The best order of 7 unequal ions in a linear harmonic trap

7 classical particles move on the x axis: 2 of kind A (charge q = 1, trap energy 0.5x²), 2 of kind B (charge q = 3, trap energy x²), 2 of kind C (charge q = 4, trap energy 1.5x²) and 1 of kind D (charge q = 4, trap energy 2x²). A pair at distance r adds qq′/r. Find the order in the ground state, and enclose its energy E₀.

Bounds, including the cost of other orders, are rounded outwards (lower ones down, upper ones up), and the closest rival's energy down and its slack up. Percentages come from the printed bounds.

Clusters first. Write each trap energy as kx²/2. The k total 16, so Lagrange's identity bounds the trap energy below by Σ_pairs kk′r²/32, and each pair can be minimized alone.
pair | number | energy | best r | minimum
AA | 1 | (1/32)r² + 1/r | 2.52 | 0.5953
AB | 4 | (1/16)r² + 3/r | 2.884 | 1.5601
AC | 4 | (3/32)r² + 4/r | 2.773 | 2.1634
AD | 2 | (1/8)r² + 4/r | 2.52 | 2.3811
BB | 1 | (1/8)r² + 9/r | 3.302 | 4.0885
BC | 4 | (3/16)r² + 12/r | 3.175 | 5.6696
BD | 2 | (1/4)r² + 12/r | 2.884 | 6.2403
CC | 1 | (9/32)r² + 16/r | 3.053 | 7.8622
CD | 2 | (3/8)r² + 16/r | 2.773 | 8.6535
So E₀ ≥ 84.66. The sum of a triple's three such pair energies has the minimum (certified as below) AAB 4.060 (×2), ACA 5.342 (×2), ADA 5.676 (×1), BAB 7.748 (×2), BAC 10.107 (×8), ADB 10.778 (×4), CAC 13.139 (×2), ADC 14.024 (×4), BCB 16.866 (×2), BDB 17.633 (×1), BCC 21.181 (×2), BDC 22.053 (×4), CDC 27.257 (×1). Each pair lies in 5 triples, and dividing the total by 5 gives E₀ ≥ 91.10. The 35 clusters of 4, divided by 10, give 96.81. The 21 clusters of 5, divided by 10, give 101.43.

In a fixed order each pair energy is convex in x′ − x, so it lies above its tangent at trial positions, a constant force qq′/r². The particles then decouple. With G the net force on one from the others, minimizing kx²/2 − Gx gives E ≥ E_trial − Σ (kx − G)²/(2k) for that whole order. Take BCADACB at −3.49, −1.91, −0.93, 0, 0.93, 1.91, 3.49. For each later particle, a row gives the distance, the pair energy and the force on that particle.
B₁ | 1.58, 7.5949, 4.807 | 2.56, 1.1719, 0.458 | 3.49, 3.4384, 0.985 | 4.42, 0.6787, 0.154 | 5.4, 2.2222, 0.412 | 6.98, 1.2894, 0.185
C₂ | 0.98, 4.0816, 4.165 | 1.91, 8.377, 4.386 | 2.84, 1.4085, 0.496 | 3.82, 4.1885, 1.096 | 5.4, 2.2222, 0.412
A₃ | 0.93, 4.3011, 4.625 | 1.86, 0.5376, 0.289 | 2.84, 1.4085, 0.496 | 4.42, 0.6787, 0.154
D₄ | 0.93, 4.3011, 4.625 | 1.91, 8.377, 4.386 | 3.49, 3.4384, 0.985
A₅ | 0.98, 4.0816, 4.165 | 2.56, 1.1719, 0.458
C₆ | 1.58, 7.5949, 4.807
particle | G | kx | slack
B₁ | −7.001 | −6.98 | 0.00011
C₂ | −5.748 | −5.73 | 5.4×10⁻⁵
A₃ | −0.941 | −0.93 | 6.1×10⁻⁵
D₄ | 0 | 0 | 0
A₅ | 0.941 | 0.93 | 6.1×10⁻⁵
C₆ | 5.748 | 5.73 | 5.4×10⁻⁵
B₇ | 7.001 | 6.98 | 0.00011
The rows' pair energies sum to 16.3955 + 20.2778 + 6.9259 + 16.1165 + 5.2535 + 7.5949, and the trap adds 36.1694. The minimum for BCADACB is therefore in [108.7330, 108.7335].

trial for BCADACB | lower | upper | gap/E₀
equal spacing 1.2 from −3.6, matched to the equilibrium | 81 | 113 | 29%
equilibrium rounded to 0.1 | 108.41 | 108.76 | 0.32%
equilibrium rounded to 0.01 | 108.73306 | 108.73349 | 0.00040%
equilibrium rounded to 0.001 | 108.733305 | 108.733367 | 5.7×10⁻⁵%
Measured from the final upper bound, the cluster bounds leave 22%, 16%, 11% and 6.7%.

The closest rival, BCAADCB, taken at −3.51, −1.94, −1, −0.46, 0.43, 1.88, 3.47, has the unbalanced forces −0.018, −0.02, −0.015, 0.063, −0.001, −0.054, 0.044, so it can't go below its energy less its slack, 108.988 − 0.004 = 108.984. Certifying all 318 orders (up to reflection) at their equilibria, in interval arithmetic, took 0.5 s. The table has the lowest 14 and the highest two.
rank | order | spacings | E, at least
1 | BCADACB | 1.58, 0.98, 0.93, 0.93, 0.98, 1.58 | 108.733362
2 | BCAADCB | 1.57, 0.94, 0.54, 0.89, 1.45, 1.60 | 108.987
3 | BACDACB | 1.08, 1.01, 1.40, 0.94, 0.98, 1.58 | 109.007
4 | BACADCB | 1.08, 1.00, 0.94, 0.92, 1.45, 1.60 | 109.086
5 | BACDCAB | 1.08, 1.01, 1.41, 1.41, 1.01, 1.08 | 109.294
6 | BAACDCB | 1.04, 0.60, 0.93, 1.38, 1.46, 1.60 | 109.454
7 | BAADCCB | 1.05, 0.61, 0.95, 1.36, 1.44, 1.58 | 109.75
8 | BADACCB | 1.10, 1.03, 0.92, 0.91, 1.43, 1.58 | 109.89
9 | BADCACB | 1.10, 1.04, 1.36, 0.93, 0.97, 1.57 | 109.90
10 | BBADACC | 1.40, 0.90, 0.94, 0.92, 0.95, 1.58 | 110.13
11 | ABCDACB | 1.05, 1.42, 1.40, 0.94, 0.98, 1.58 | 110.14
12 | BACCDAB | 1.08, 1.01, 1.39, 1.37, 1.04, 1.10 | 110.19
13 | ABCADCB | 1.04, 1.41, 0.95, 0.92, 1.45, 1.60 | 110.22
14 | BBAADCC | 1.39, 0.86, 0.55, 0.89, 1.41, 1.60 | 110.30
317 | AACCBBD | 0.74, 1.02, 1.39, 1.22, 1.12, 1.28 | 118.26
318 | AACBBCD | 0.73, 1.01, 1.25, 1.10, 1.22, 1.43 | 118.56
The first equilibrium's energy is at most 108.733363. So 108.733362 ≤ E₀ ≤ 108.733363, and the ground state is BCADACB. Any inequivalent order costs at least 0.25 more, about 0.23% of E₀.